Building a superpotential for the field of a Gaussian charge, one function at a time

In the continuum in three dimensions, H = −½∇² + V(r) in atomic units, with V(r) = −erf(3r)/r. Bound the lowest level E with ℓ = 0 and with ℓ = 1 by factorizing H. Errors are relative to the binding energy.

Bounds are rounded outwards (lower ones down, upper ones up). Errors come from the printed numbers, unless stated otherwise.

For ℓ = 0 and any φ(r), let A = d/dr − 1/r + φ. On reduced radial functions H = ½A†A + L, where L = V + ½(φ′ + 2φ/r − φ²), so E ≥ inf L (Barta), as A†A ≥ 0. If the solution of Au = 0 has a finite norm and energy, it gives the upper bound ⟨L⟩. Maximizing inf L is a convex problem. Of 27 candidate terms, each step adds the one that does best and can be rounded and proved in interval arithmetic, with near ties going to the shorter formula. A few of the others, picked by rank, are compared with it, using unrounded and uncertified optima. The tables give each step's bounds, L at a few radii, and the time to round and prove the lower bound. Errors are measured from the middle of the node count's interval.

1. Alone, r/√(0.25 + r²) leaves an error of 8.0%. Using a constant instead would make it 1.5 times as large, and using r e^(−r) instead would make it 3.5 times as large. With φ = 0.982r/√(0.25 + r²), L = −erf(3r)/r + 1.473/√(0.25 + r²) − 0.482162r²/(0.25 + r²) − 0.491r²/(0.25 + r²)^(3/2) ≥ −0.483, tightest at r ≈ 0.27 and 13. Here u = r exp(−0.982√(0.25 + r²)).
2. Adding r/√(1 + r²) removes 84% of the error. That gain would be 98% as large with r/(0.25 + r²), 79% with r e^(−r²) and 63% with 1/r. With φ = 1.12r/√(0.25 + r²) − 0.198r/√(1 + r²), L = −erf(3r)/r + 1.68/√(0.25 + r²) − 0.297/√(1 + r²) − 0.6272r²/(0.25 + r²) + 0.22176r²/√(0.25 + 1.25r² + r⁴) − 0.019602r²/(1 + r²) − 0.56r²/(0.25 + r²)^(3/2) + 0.099r²/(1 + r²)^(3/2) ≥ −0.4529, tightest at r ≈ 0.40 and 1.6. Here u = r exp(0.198√(1 + r²) − 1.12√(0.25 + r²)).
3. Adding r/√(4 + r²) removes 54% of the error. That gain would be 94% as large with r e^(−0.04r²), under 1% with 1/√r and under 1% with a constant. With φ = 1.2r/√(0.25 + r²) − 0.38r/√(1 + r²) + 0.1236r/√(4 + r²), φ′ = 2.4/(1 + 4r²)^(3/2) − 0.38/(1 + r²)^(3/2) + 0.4944/(4 + r²)^(3/2) and L ≥ −0.4498, tightest at r ≈ 0.48, 1.4 and 5.5.

A validated node count gives −0.4471899 < E < −0.4471898.
step | lower | error | upper | error | L(0.2) | L(0.77) | L(1.5) | L(2.6) | L(5) | time
1 | −0.483 | 8.0% | −0.44657 | 0.14% | −0.476 | −0.408 | −0.448 | −0.472 | −0.481 | 30 ms
2 | −0.4529 | 1.3% | −0.447174 | 0.0035% | −0.4016 | −0.4376 | −0.4526 | −0.4484 | −0.4390 | 50 ms
3 | −0.4498 | 0.58% | −0.447177 | 0.0029% | −0.3638 | −0.4446 | −0.4495 | −0.4486 | −0.4497 | 0.1 s

Refitting without one term multiplies the final unrounded error by 61 (r/√(0.25 + r²)), 4.3 (r/√(1 + r²)) and 2.3 (r/√(4 + r²)). At step 2 the dual optimum (uncertified), the lowest-energy distribution that these terms can't rule out, puts probabilities 0.1254 and 0.8746 at r ≈ 0.4037 and 1.594. Its ⟨r⟩ ≈ 1.44 and ⟨V⟩ ≈ −0.832 compare with the true 1.68 and −0.824.

For ℓ = 1, L = V + ½(φ′ + 4φ/r − φ²).

1. Alone, a constant leaves an error of 0.051%. Using 1/(20 + r) instead would make it 170 times as large, and using e^(−0.05r) instead would make it 200 times as large. With φ = 0.5, L = 1/r − 0.125 − erf(3r)/r ≥ −0.125, tightest at r = ∞. Here u = r² exp(−0.5r).

A validated node count gives −0.12493685 < E < −0.12493684.
step | lower | error | upper | error | L(1) | L(2.8) | L(4.7) | L(7.3) | L(10) | time
1 | −0.125 | 0.051% | −0.1249346 | 0.0018% | −0.124978 | −0.125000 | −0.125000 | −0.125000 | −0.125000 | 10 ms

These factorizations alone put the excitation energy between 0.3221 and 0.3249.